Closed-walk bounds for the Γ-matrix Kitaev model on the Lieb lattice

Spins 3/2, each with five anticommuting Hermitian matrices Γ that square to 1, sit on the infinite Lieb lattice (a square lattice with an extra site on every bond). Its 2D cell has three sites (A, B1, B2), and B1(0,1) is B1 shifted by (0,1) cells. Each cell's four bonds are equivalent, with K = 1: A–B1, A–B1(0,1), A–B2, A–B2(1,0).
A site uses a different Γ for each of its bonds in H = Σ K ΓᵢΓⱼ. Bound the ground-state energy per site, e, without assuming a flux sector.

Bounds are rounded outwards (lower ones down, upper ones up). Gaps come from the printed bounds.

Kitaev's mapping turns H into free Majorana fermions with conserved bond signs uᵢⱼ = −uⱼᵢ = ±1. For the best signs, e = −⟨|ε|⟩/2, averaged over the eigenvalues ε of Mᵢⱼ = iKuᵢⱼ. Row sums show |ε| ≤ 4. The moments μₙ = ⟨εⁿ⟩ count closed walks, and odd loops cancel against their reverses. Let w₁, w₂ be the mean product of iu around these loops, from −1 (π flux) to 1:
w₁: A–B1(0,1)–A(0,1)–B2(1,1)–A(1,1)–B1(1,1)–A(1,0)–B2(1,0), one octagon a cell
w₂: A–B1(0,1)–A(0,1)–B2(1,1)–A(1,1)–B2(2,1)–A(2,1)–B1(2,1)–A(2,0)–B2(2,0)–A(1,0)–B2(1,0), two dodecagons a cell
With ΣK² = 4 at A and 2 at B1,
  μ₂ = 8/3
  μ₄ = 40/3
  μ₆ = 224/3
  μ₈ = 1336/3 + (16/3)w₁
  μ₁₀ = 8288/3 + (320/3)w₁
  μ₁₂ = 52816/3 + 1376w₁ + 16w₂

Per cell, M maps the amplitudes of two B sites onto only one A site, so 1/3 of the modes are zero in every sector. Leaving those out makes μ₀ = 2/3. Cauchy–Schwarz gives e ≥ −√(μ₀μ₂)/2 ≥ −0.6667. An even polynomial that touches t = |ε| from above at 3/2 and 5/2 uses more:
  17775 + 15244t² − 1328t⁴ + 64t⁶ − 30720t = (2t − 3)²(2t − 5)²(79 + 32t + 4t²) ≥ 0.
Averaging gives 30720⟨|ε|⟩ ≤ 118718/3 for any flux. So e ≥ −59359/92160 > −0.6441.

For a trial sector, take u = 1 along each bond as listed, but −1 on A(0,1)–B2(0,1), repeated by (1,1) and (1,−1). Then w₁ = −1 and w₂ = 1, and this sector has μ₄ = 40/3 and μ₆ = 224/3. Hölder's inequality gives e ≤ −√(μ₂³/μ₄)/2 ≤ −0.5962, and polynomials under |ε| of degree 8, 12, 16, 20 and 60 give −0.6393, −0.6426, −0.6432, −0.6432 and −0.6432. An uncertified band sum is −0.6433.

Any even polynomial above |ε| on [0, 4] bounds e from below once every loop is given its worst flux. A linear program picks one of each degree, and Sturm's theorem checks it. The last two columns describe the uncertified optimum, and like the gap they use the loop relations.
degree | loop types | e ≥ | with loop relations | relative gap to −0.6432 | touches at t | w₁, w₂
2 | 0 | −0.6667 | −0.6667 | 3.7% | 2.0 | –
4 | 0 | −0.6571 | −0.6571 | 2.2% | 1.9, 4.0 | –
6 | 0 | −0.6440 | −0.6440 | 0.12% | 1.4, 2.4 | –
8 | 1 | −0.6438 | −0.6438 | 0.093% | 1.4, 2.4, 4.0 | −1
10 | 1 | −0.6434 | −0.6434 | 0.031% | 1.3, 2.0, 2.5 | −1
12 | 2 | −0.6434 | −0.6434 | 0.031% | 1.3, 1.9, 2.5, 4.0 | −1, 1
14 | 2 | −0.6434 | −0.6434 | 0.031% | 1.2, 1.6, 2.3, 2.5 | −1, 1
16 | 6 | −0.6434 | −0.6434 | 0.031% | 1.2, 1.6, 2.3, 2.5 | −1, 1
18 | 6 | −0.6434 | −0.6433 | 0.016% | 1.2, 1.5, 2.0, 2.4, 2.6 | −1, 1
20 | 15 | −0.6434 | −0.6433 | 0.016% | 1.2, 1.5, 2.0, 2.4, 2.6 | −1, 1
The 348 loop relations at degree 20 are the linear inequalities that follow when two loops' signs fix that of a third.

The best lower bound is the table's entry for degree 18 with loop relations, from a separate polynomial that isn't printed. So −0.6433 ≤ e ≤ −0.6432. At degree 20 with the loop relations, w₁ ≥ −0.84 would force e ≥ −0.6431, so over 92% of those octagons have π flux; and w₂ ≤ 0.68 would force e ≥ −0.6431, so over 84% of those dodecagons have zero flux.